Weighted clusters for the spin-1/2 ring-exchange model on the line graph of the kagome lattice, J = (1, 1, 1), K = 0.2

Spins 1/2 sit on the infinite line graph of the kagome lattice (a site on each of its bonds, with two sites joined if those bonds meet). Its 2D cell has six sites (A1 to A6), and A2(0,1) is A2 shifted by (0,1) cells. Each cell's 18 bonds form three symmetry classes:
class 1, J₁ = 1: A1–A3, A1–A5, A2–A4, A2–A6, A3–A5, A4–A6 (making triangles)
class 2, J₂ = 1: A1–A2, A1–A2(0,1), A3–A4, A3–A4(1,0), A5–A6(1,0), A5–A6(0,1) (making chains)
class 3, J₃ = 1: A1–A4, A1–A6(0,1), A2–A3, A2–A5(0,−1), A3–A6(1,0), A4–A5(−1,0) (making hexagons)
H = Σ J Sᵢ·Sⱼ + K Σ R counts each bond once, with K = 0.2 and ħ = 1. Each cell has a term R on the rings A1–A3–A2–A4, A1–A5–A2(0,1)–A6(0,1) and A3–A5–A4(1,0)–A6(1,0). It is the cyclic permutation of the four spins plus its inverse. Bound the ground-state energy per site, e.

Bounds are rounded outwards (lower ones down, upper ones up). Gaps and percentages come from the printed numbers.

Let c₁, c₂, c₃ be the means of ⟨S·S⟩ over each class and r that of ⟨R⟩ over the rings. Then e = c₁ + c₂ + c₃ + 0.1 r. One bond has S·S = −3/4, 1/4 at total spin 0, 1, with levels −0.75, 0.25. R lies between −2 and 2. Term by term, e ≥ −3 × 0.75 − (1/2) × 0.4 = −2.4500.

Any state bounds e from above. These repeat a unit along the given cell vectors, perhaps with commuting or disjoint gates on top, so that interval arithmetic can evaluate them on the infinite lattice.
optimized unit | repeated by | e ≤
six unentangled spins | (1,0) (0,1) | −0.3 + 10⁻⁶
one 12-site cluster | (1,0) (1,−2) | −0.5137
one 12-site cluster joined by three 4-site gates | (1,0) (1,−2) | −0.5285

For Anderson's cluster bound, spread one cell's total couplings, 6 for c₁, 6 for c₂, 6 for c₃ and 0.6 for r, over the matching terms in a cluster, to make an operator W. Averaged over its symmetry copies, ⟨W⟩ = 6e in the ground state, so e ≥ λ/6 for its lowest eigenvalue λ. The weights can be tuned, and other terms added with weights that cancel over equivalent places, since neither changes that average. These are six of 47 clusters tried with tuned weights, each the best trade-off of bound and simplicity in its size range, except III, picked as a weaker contrast:
I, a triangle with three of its nine neighbours: A1, A2, A4, A3, A6, A3(−1,0)
II, a triangle with five of its nine neighbours: A1, A2, A4, A3, A6, A5(−1,0), A3(−1,0), A5(0,−1)
III, a tetrahedron with four of its ten neighbours: A1, A2, A3, A4, A1(0,−1), A2(0,1), A3(−1,0), A4(1,0)
IV, a class-1 bond with its seven neighbours and two further sites: A1, A3, A5, A6(1,0), A6(0,1), A2(0,1), A4(1,0), A2, A4, A5(−1,0), A5(0,−1)
V, a tetrahedron with nine of its ten neighbours: A1, A2, A3, A4, A5, A6, A5(0,−1), A1(0,−1), A6(0,1), A2(0,1), A5(−1,0), A3(−1,0), A6(1,0)
VI, a tetrahedron with eight of its ten neighbours and four further sites: A1, A2, A3, A4, A5(−1,0), A5(0,−1), A6(1,0), A6(0,1), A1(0,−1), A2(0,1), A3(−1,0), A4(1,0), A1(−1,0), A2(1,0), A3(0,−1), A4(0,1)

The table has certified lower bounds on e, with the number of free weights in brackets. The gap is from a row's best bound to the best trial state's energy, relative to 0.5535, that state's depth below the infinite-temperature energy 0.025.
cluster | sites | bonds by class | equal weights | tuned weights | added pair terms | added four-site terms | gap | seconds
I | 6 | 4+3+3 | −0.9761 | −0.7308 (7) | −0.7280 (9) | −0.7188 (21) | 34% | 0.1
II | 8 | 5+5+5 | −0.7577 | −0.6555 (13) | −0.6543 (22) | −0.6472 (160) | 21% | 0.7
III | 8 | 2+6+2 | −0.9379 | −0.7323 (1) | none free | none free | 37% | 0.3
IV | 11 | 6+6+8 | −0.8067 | −0.6472 (9) | −0.6471 (19) | not run | 21% | 0.6
V | 13 | 9+9+9 | −0.7064 | −0.6412 (27) | −0.6395 (65) | not run | 20% | 16
VI | 16 | 14+6+6 | −0.9899 | −0.7057 (5) | −0.6847 (15) | not run | 28% | 27
On V, tuned weights close 37% of the gap from −0.7064 and added pair terms 0.96%. The 13 sites of V beat the 16 of VI by 0.0452.

Number the sites of IV from 1 to 11. Each row's terms share its weight evenly.
for | terms | equal weight | mean in a ground state of that W | tuned weight
c₁ | 1–2 | 1 | −0.055 | 1.37
c₁ | 1–3, 2–3 | 2 | −0.122 | 2.74
c₁ | 4–7, 5–6 | 2 | −0.313 | 1.26
c₁ | 8–9 | 1 | −0.130 | 0.63
c₂ | 1–6, 2–7 | 2 | −0.550 | 2.01
c₂ | 1–8, 2–9 | 2 | −0.299 | 2.01
c₂ | 3–4, 3–5 | 2 | −0.450 | 1.98
c₃ | 1–5, 2–4 | 1.5 | 0.157 | 2
c₃ | 1–9, 2–8 | 1.5 | −0.026 | 2.01
c₃ | 3–6, 3–7 | 1.5 | 0.100 | 1.99
c₃ | 8–11, 9–10 | 1.5 | −0.585 | 0
r | 1–2–8–9 | 0.2 | −0.762 | 0.2
r | 1–3–6–5, 2–3–7–4 | 0.4 | −1.263 | 0.4
Equal weights let c₃ be −0.585 on 8–11 but 0.157 on the equivalent 1–5. Tuning gives these two terms the weights 0 and 1.0, and both means become −0.053 in a mixture of the tuned W's lowest states. For total Sᶻ = 1/2, 3/2, 5/2, 7/2, 9/2, W's lowest levels are −3.8843, −3.8843, −3.8839, −2.6580, 0.4399, and no other sector goes below the least of them. With these rounded weights, interval Cholesky factorization proves W ≥ −3.8843, so e ≥ −0.6474. The table's −0.6472 comes from a separate certificate, with the weights tuned to seven decimals.

The best lower bound is the table's entry for V with added pair terms, whose certificate isn't printed. So −0.6395 ≤ e ≤ −0.5285, which is 0.2285 to 0.3395 below the unentangled state's −0.3. Diagonalizing 18 sites with periods (1,1) (1,−2) gives an uncertified −0.6070.
uncertified mean | optimum of cluster V | best trial state | difference × coefficient in e
c₁ | −0.0172 | −0.1259 | −0.1087
c₂ | −0.4479 | −0.3302 | 0.1177
c₃ | −0.0620 | −0.0003 | 0.0617
r | −1.1243 | −0.7225 | 0.0402
The last column adds up to 0.1109, which differs from cluster V's gap of 0.1110 owing to rounding.

Retuning cluster V, without added terms, at other values of K gives these bounds, beside its uncertified means:
K | e ≥ | c₁ | c₂ | c₃ | r
−0.4 | −0.6491 | −0.18 | 0.07 | −0.39 | 0.74
−0.2 | −0.5799 | −0.17 | 0.04 | −0.40 | 0.62
0 | −0.5436 | −0.05 | −0.27 | −0.22 | −0.47
0.4 | −0.7568 | −0.02 | −0.45 | −0.05 | −1.18
0.6 | −0.8761 | −0.02 | −0.44 | −0.05 | −1.21
1 | −1.1207 | −0.03 | −0.41 | −0.06 | −1.24
Used as a trial state at another K, the original ground state has energy e + (0.5 r)(K − 0.2), which can't be below that row's bound. Since e ≤ −0.5285, K = 1 gives r ≥ (−1.1207 + 0.5285)/0.4 ≥ −1.481 and K = 0 gives r ≤ (−0.5436 + 0.5285)/(−0.1) ≤ 0.151.